Electrons at fillings 1/6, 3/10 and 1/2 of the n = 3 Landau level, with Rytova–Keldysh screening

Spin-polarized electrons on the infinite plane are confined to the n = 3 Landau level, with ν particles per flux quantum. Lengths are in magnetic lengths ℓ, and energies in e²/ℓ. The sheet is polarizable, with screening length 4. The pair potential is v(r) = ∫₀^∞ exp(−z) dz/√(r² + 16z²), with transform v̂(k) = 2π/(k(1 + 4k)). The level's form factor is F = 1 − (3/2)x + (3/8)x² − (1/48)x³, with x = k². We bound ε, the least interaction energy per particle less the uniform mean field, in this projected model.

Bounds are rounded outwards: lower ones and their terms down, and upper ones (the trial states' energies) up. Gaps and percentages come from the printed numbers.

The guiding centres Rⱼ have a structure factor s = ⟨|Σⱼ exp(ik·Rⱼ)|²⟩/N ≥ 0, averaged over angles and without the mean density's peak. Write x = k² and [f] = ∫s f exp(−x/2) dx. A particle has on average aₘ = 2ν − 2(−1)ᵐ + [Lₘ] ≥ 0 partners of relative angular momentum m, with Laguerre's Lₘ(x). The statistics make aₘ = 0 for even m. With U = (1 − (3/2)x + (3/8)x² − (1/48)x³)² v̂/(4π), ε = ε₀ + [U]/2, where ε₀ = −½∫U exp(−x/2) dx = −0.13313, rounded down. Since s ≥ 0, any W ≤ U has [W] ≤ [U]. A certificate is a W whose moment the constraints bound from below. Interval arithmetic proves each inequality for all x > 0.

Those are the pair constraints. For three-fermion operators O, ⟨O†O + OO†⟩ ≥ 0 gives matrix conditions on the same unknowns. T2 is for a pair with odd m and a hole with angular momentum j about it, up to some m + j. Its diagonal is aₘ/4 + [ψ] ≥ 1, where ψ = 2(i!/(i + l)!) xˡ Lᵢ⁽ˡ⁾(x)² exp(−x/2), i = min(m, j) and l = |m − j|. T1 is for three particles, up to some total angular momentum, and starts with 3a₁ + a₃ ≥ 16 − 16/(3ν).

ν = 1/6.
W = 0.0069L₀ + 0.002L₂ + 0.0013L₃ + 0.0031L₄ + 0.0028L₅ + 0.0039L₆ + 0.0015L₇ = 0.0215 − 0.0682x + 0.1425x²/2 − 0.1722x³/6 + 0.1281x⁴/24 − 0.0577x⁵/120 + 0.0144x⁶/720 − 0.0015x⁷/5040 ≤ U

x | 0.5 | 0.8 | 2 | 3.9 | 7 | 9.7 | 15
U | 0.02150 | 0.00011 | 0.02360 | 0.00415 | 0.04878 | 0.08824 | 0.4330
W | 0.00194 | −0.00012 | 0.01176 | 0.00404 | 0.03310 | 0.08660 | 0.2069

So [W] = 0.0206 − 0.043ν + 0.0013a₃ + 0.0028a₅ + 0.0015a₇, and ε ≥ −0.13313 + 0.00671 = −0.12642.

ν = 3/10.
W = 0.00328L₀ + 0.0022L₂ + 0.00123L₄ + 0.0008L₅ + 0.00265L₆ + 0.00075L₇ = 0.01091 − 0.03447x + 0.07308x²/2 − 0.09217x³/6 + 0.07123x⁴/24 − 0.03245x⁵/120 + 0.0079x⁶/720 − 0.00075x⁷/5040 ≤ U

x | 0.5 | 0.8 | 2 | 4.9 | 7 | 10.7 | 15
U | 0.02150 | 0.00011 | 0.02360 | 0.00094 | 0.04878 | 0.06055 | 0.4330
W | 0.00107 | −0.00002 | 0.00475 | 0.00091 | 0.04042 | 0.05963 | 0.3278

So [W] = 0.01562 − 0.02182ν + 0.0008a₅ + 0.00075a₇, and ε ≥ −0.13313 + 0.00453 = −0.12860.

ν = 1/2. Use T2 for m = 5 and j = 1, with ψ = (1/60)x⁴(5 − x)² exp(−x/2). The optimum with pair constraints alone violates it, with a₅/4 + [ψ] = 0.382.
W = 0.00224L₀ + 0.00163L₂ + 0.00087L₄ + 0.0002625L₅ + 0.00226L₆ + 0.00052L₇ + 0.00105ψ = 0.0077825 − 0.0252525x + 0.054295x²/2 − 0.069505x³/6 + 0.0542825x⁴/24 − 0.0247425x⁵/120 + 0.0059x⁶/720 − 0.00052x⁷/5040 + 0.00105ψ ≤ U

x | 0.5 | 0.8 | 2 | 4.8 | 7 | 11.3 | 15
U | 0.02150 | 0.00011 | 0.02360 | 0.00043 | 0.04878 | 0.03614 | 0.4330
W | 0.00065 | −0.00003 | 0.00422 | 0.00040 | 0.03717 | 0.03598 | 0.3296

So [W] = 0.013485 − 0.015565ν + 0.00052a₇ + 0.00105(a₅/4 + [ψ] − 1), and ε ≥ −0.13313 + 0.00285 = −0.13028.

Upper bounds come from Hartree–Fock states. Uniform occupation gives νε₀, and each density wave adds its direct energy less its exchange.

State | ν = 1/6 | ν = 3/10 | ν = 1/2
uniform occupation | −0.0221 | −0.0399 | −0.0665
stripes | −0.1087 (period 7.4) | −0.1174 (period 7.2) | −0.1233 (period 7.2)
triangular Wigner crystal | −0.1163 | −0.1151 | −0.1214
triangular crystal of 2-particle bubbles | −0.1161 | −0.1197 | −0.1197
triangular crystal of 3-particle bubbles | −0.1011 | −0.1215 | −0.1220
triangular crystal of 4-particle bubbles | −0.0787 | −0.1168 | −0.1236
triangular crystal of 5-particle bubbles | – | −0.1077 | −0.1232

Optimized lower bounds follow, first from the pair constraints up to a given m, and last with one group of them left out.

Constraints | ν = 1/6 | ν = 3/10 | ν = 1/2 | Time
s ≥ 0 alone | −0.1332 | −0.1332 | −0.1332 | –
m ≤ 1 | −0.1332 | −0.1332 | −0.1332 | 0.06 s
m ≤ 3 | −0.1332 | −0.1332 | −0.1332 | 0.07 s
m ≤ 5 | −0.1332 | −0.1332 | −0.1332 | 0.07 s
m ≤ 7 | −0.1263 | −0.1286 | −0.1306 | 0.08 s
m ≤ 11 | −0.1238 | −0.1282 | −0.1306 | 0.2 s
m ≤ 15 | −0.1238 | −0.1281 | −0.1306 | 0.2 s
m ≤ 19 | −0.1238 | −0.1281 | −0.1306 | 0.2 s
pairs and T1 to 15 | −0.1238 | −0.1281 | −0.1290 | 0.4 s
pairs and T2 to 4 | −0.1238 | −0.1280 | −0.1306 | 0.3 s
pairs and T2 to 10 | −0.1237 | −0.1270 | −0.1289 | 0.5 s
pairs and T1 to 15 and T2 to 16 | −0.1236 | −0.1268 | −0.1285 | 1.5 s
m ≤ 19 without the statistics' zeros | −0.1238 | −0.1281 | −0.1306 | –
m ≤ 19 without aₘ ≥ 0 | −0.1288 | −0.1295 | −0.1306 | –

With gaps relative to the best trial state's gain over uniform occupation:
At ν = 1/6, −0.1236 ≤ ε ≤ −0.1163 (7.7%); T1 and T2 close 2.7% of the gap that pairs leave.
At ν = 3/10, −0.1268 ≤ ε ≤ −0.1215 (6.5%); T1 and T2 close 20% of the gap that pairs leave.
At ν = 1/2, −0.1285 ≤ ε ≤ −0.1236 (8.6%); T1 and T2 close 30% of the gap that pairs leave.

The first amplitudes at the relaxations' optima are uncertified, and 0 means under 0.0005.

m | 1 | 3 | 5 | 7
pseudopotential Vₘ | 0.211 | 0.191 | 0.175 | 0.158
ν = 1/6: aₘ with pair constraints | 0.37 | 0 | 0 | 0
with T1 and T2 | 0.39 | 0 | 0 | 0
in the best trial state | 0.003 | 0.05 | 0.29 | 0.81
ν = 3/10: aₘ with pair constraints | 1.77 | 0 | 0 | 0
with T1 and T2 | 1.47 | 0.35 | 0.02 | 0
in the best trial state | 1.50 | 0.54 | 0.23 | 0.62
ν = 1/2: aₘ with pair constraints | 1.71 | 2.78 | 0.13 | 0
with T1 and T2 | 2.11 | 1.49 | 1.21 | 1.20
in the best trial state | 1.92 | 1.53 | 1.59 | 1.75